Local energies for atoms coupled to cavities on a triangle with a tail

The bonds ⟨ij⟩ are 1–2, 1–3, 2–3, 3–4. N bosonic excitations hop by −Σ t(bᵢ†bⱼ + bⱼ†bᵢ). On site 4 a two-level atom holds at most one, at energy δ, and elsewhere a cavity holds any number, at energy 0. Enclose the lowest eigenvalue E₀ for
  (a) N = 3; t = 1 on 1–2, 3–4 and 2 elsewhere; δ = −6
  (b) N = 3; t = 1; δ = 4

Bounds are rounded outwards (lower ones down, upper ones up). Percentages come from the rounded numbers as printed.

(a) Use the symmetric wavefunction ψ of the N positions, labelled by the sites' occupations. A hop from a site with n bosons then carries a factor n. No off-diagonal element is positive, so by Perron–Frobenius some ground state is nonnegative and has every symmetry. Up to the site permutation (1 2), the amplitudes (with their weights) are ψ₁ on 3000 (2), ψ₂ on 2100 (6), ψ₃ on 2010 (6), ψ₄ on 2001 (6), ψ₅ on 1110 (6), ψ₆ on 1101 (6), ψ₇ on 1020 (6), ψ₈ on 1011 (12), ψ₉ on 0030 (1), ψ₁₀ on 0021 (3). The weight w counts the configurations that share an amplitude, times N!/Π nᵢ!. H is symmetric for the squared norm Σ wψ², and ⟨H⟩ = Σ wψ(Hψ)/Σ wψ². On the amplitudes, H acts as
  (Hψ)₁ = −3ψ₂ − 6ψ₃
  (Hψ)₂ = −ψ₁ − 2ψ₂ − 2ψ₃ − 4ψ₅
  (Hψ)₃ = −2ψ₁ − 2ψ₂ − ψ₄ − 2ψ₅ − 4ψ₇
  (Hψ)₄ = −ψ₃ − 6ψ₄ − 2ψ₆ − 4ψ₈
  (Hψ)₅ = −4ψ₂ − 2ψ₃ − ψ₆ − 4ψ₇
  (Hψ)₆ = −2ψ₄ − ψ₅ − 6ψ₆ − 4ψ₈
  (Hψ)₇ = −4ψ₃ − 4ψ₅ − ψ₇ − 2ψ₈ − 2ψ₉
  (Hψ)₈ = −2ψ₄ − 2ψ₆ − ψ₇ − 7ψ₈ − 2ψ₁₀
  (Hψ)₉ = −12ψ₇ − 3ψ₁₀
  (Hψ)₁₀ = −8ψ₈ − ψ₉ − 6ψ₁₀
The row sums are −9, −9, −11, −13, −11, −13, −13, −14, −15, −15, so E₀ ≥ −15 (Gershgorin).

For any positive ψ, the lowest level is a weighted average of the entry-by-entry ratios Hψ/ψ, as the overlap of ψ with that nonnegative ground state shows. So the least ratio is a lower bound (Barta), while ⟨H⟩ is an upper bound. ψ = (2, 2, 3, 4, 3, 4, 4, 5, 5, 6) gives Hψ = (−24, −24, −34, −55, −34, −55, −48, −67, −66, −81), with ratios of about −12, −12, −11.33, −13.75, −11.33, −13.75, −12, −13.4, −13.2, −13.5. The least gives E₀ ≥ −55/4 = −13.75, and ⟨H⟩ = (−96 − 288 − 612 − 1320 − 612 − 1320 − 1152 − 4020 − 330 − 1458)/(8 + 24 + 54 + 96 + 54 + 96 + 96 + 300 + 25 + 108) = −3736/287 ≤ −13.0174.

ψ = (3, 3, 4, 9, 4, 9, 6, 11, 9, 14) gives Hψ = (−33, −33, −53, −120, −53, −120, −78, −147, −114, −181), with ratios of about −11, −11, −13.25, −13.33, −13.25, −13.33, −13, −13.36, −12.67, −12.93. The least gives E₀ ≥ −147/11 ≥ −13.3637, and ⟨H⟩ = (−198 − 594 − 1272 − 6480 − 1272 − 6480 − 2808 − 19404 − 1026 − 7602)/(18 + 54 + 96 + 486 + 96 + 486 + 216 + 1452 + 81 + 588) ≤ −13.1922.

Hence −13.3637 ≤ E₀ ≤ −13.1922, a gap of 2.4% of the trial energy's depth below the best unsymmetrized configuration (at −6). Numerically (uncertified) E₀ ≈ −13.2122, so the lower bound has 88% of the slack.

(b) Now
  (Hψ)₁ = −3ψ₂ − 3ψ₃
  (Hψ)₂ = −ψ₁ − 2ψ₂ − ψ₃ − 2ψ₅
  (Hψ)₃ = −ψ₁ − ψ₂ − ψ₄ − 2ψ₅ − 2ψ₇
  (Hψ)₄ = −ψ₃ + 4ψ₄ − 2ψ₆ − 2ψ₈
  (Hψ)₅ = −2ψ₂ − 2ψ₃ − ψ₆ − 2ψ₇
  (Hψ)₆ = −2ψ₄ − ψ₅ + 4ψ₆ − 2ψ₈
  (Hψ)₇ = −2ψ₃ − 2ψ₅ − ψ₇ − 2ψ₈ − ψ₉
  (Hψ)₈ = −ψ₄ − ψ₆ − ψ₇ + 3ψ₈ − ψ₁₀
  (Hψ)₉ = −6ψ₇ − 3ψ₁₀
  (Hψ)₁₀ = −4ψ₈ − ψ₉ + 4ψ₁₀
The row sums are −6, −6, −7, −1, −7, −1, −8, −1, −9, −1, so E₀ ≥ −9.

ψ = (6, 6, 6, 1, 6, 1, 6, 1, 6, 1) gives Hψ = (−36, −36, −37, −6, −37, −6, −38, −6, −39, −6), with ratios of about −6, −6, −6.17, −6, −6.17, −6, −6.33, −6, −6.5, −6. The least gives E₀ ≥ −13/2 = −6.5, and ⟨H⟩ = (−432 − 1296 − 1332 − 36 − 1332 − 36 − 1368 − 72 − 234 − 18)/(72 + 216 + 216 + 6 + 216 + 6 + 216 + 12 + 36 + 3) = −228/37 ≤ −6.1621.

ψ = (15, 15, 16, 3, 16, 3, 17, 3, 18, 3) gives Hψ = (−93, −93, −99, −16, −99, −16, −105, −17, −111, −18), with ratios of about −6.2, −6.2, −6.19, −5.33, −6.19, −5.33, −6.18, −5.67, −6.17, −6. The least gives E₀ ≥ −31/5 = −6.2, and ⟨H⟩ = (−2790 − 8370 − 9504 − 288 − 9504 − 288 − 10710 − 612 − 1998 − 162)/(450 + 1350 + 1536 + 54 + 1536 + 54 + 1734 + 108 + 324 + 27) = −4914/797 ≤ −6.1656.

Hence −6.2 ≤ E₀ ≤ −6.1656, a gap of 0.56% of the trial energy's depth below the best unsymmetrized configuration (at 0). Numerically E₀ ≈ −6.1680, so the lower bound has 93% of the slack.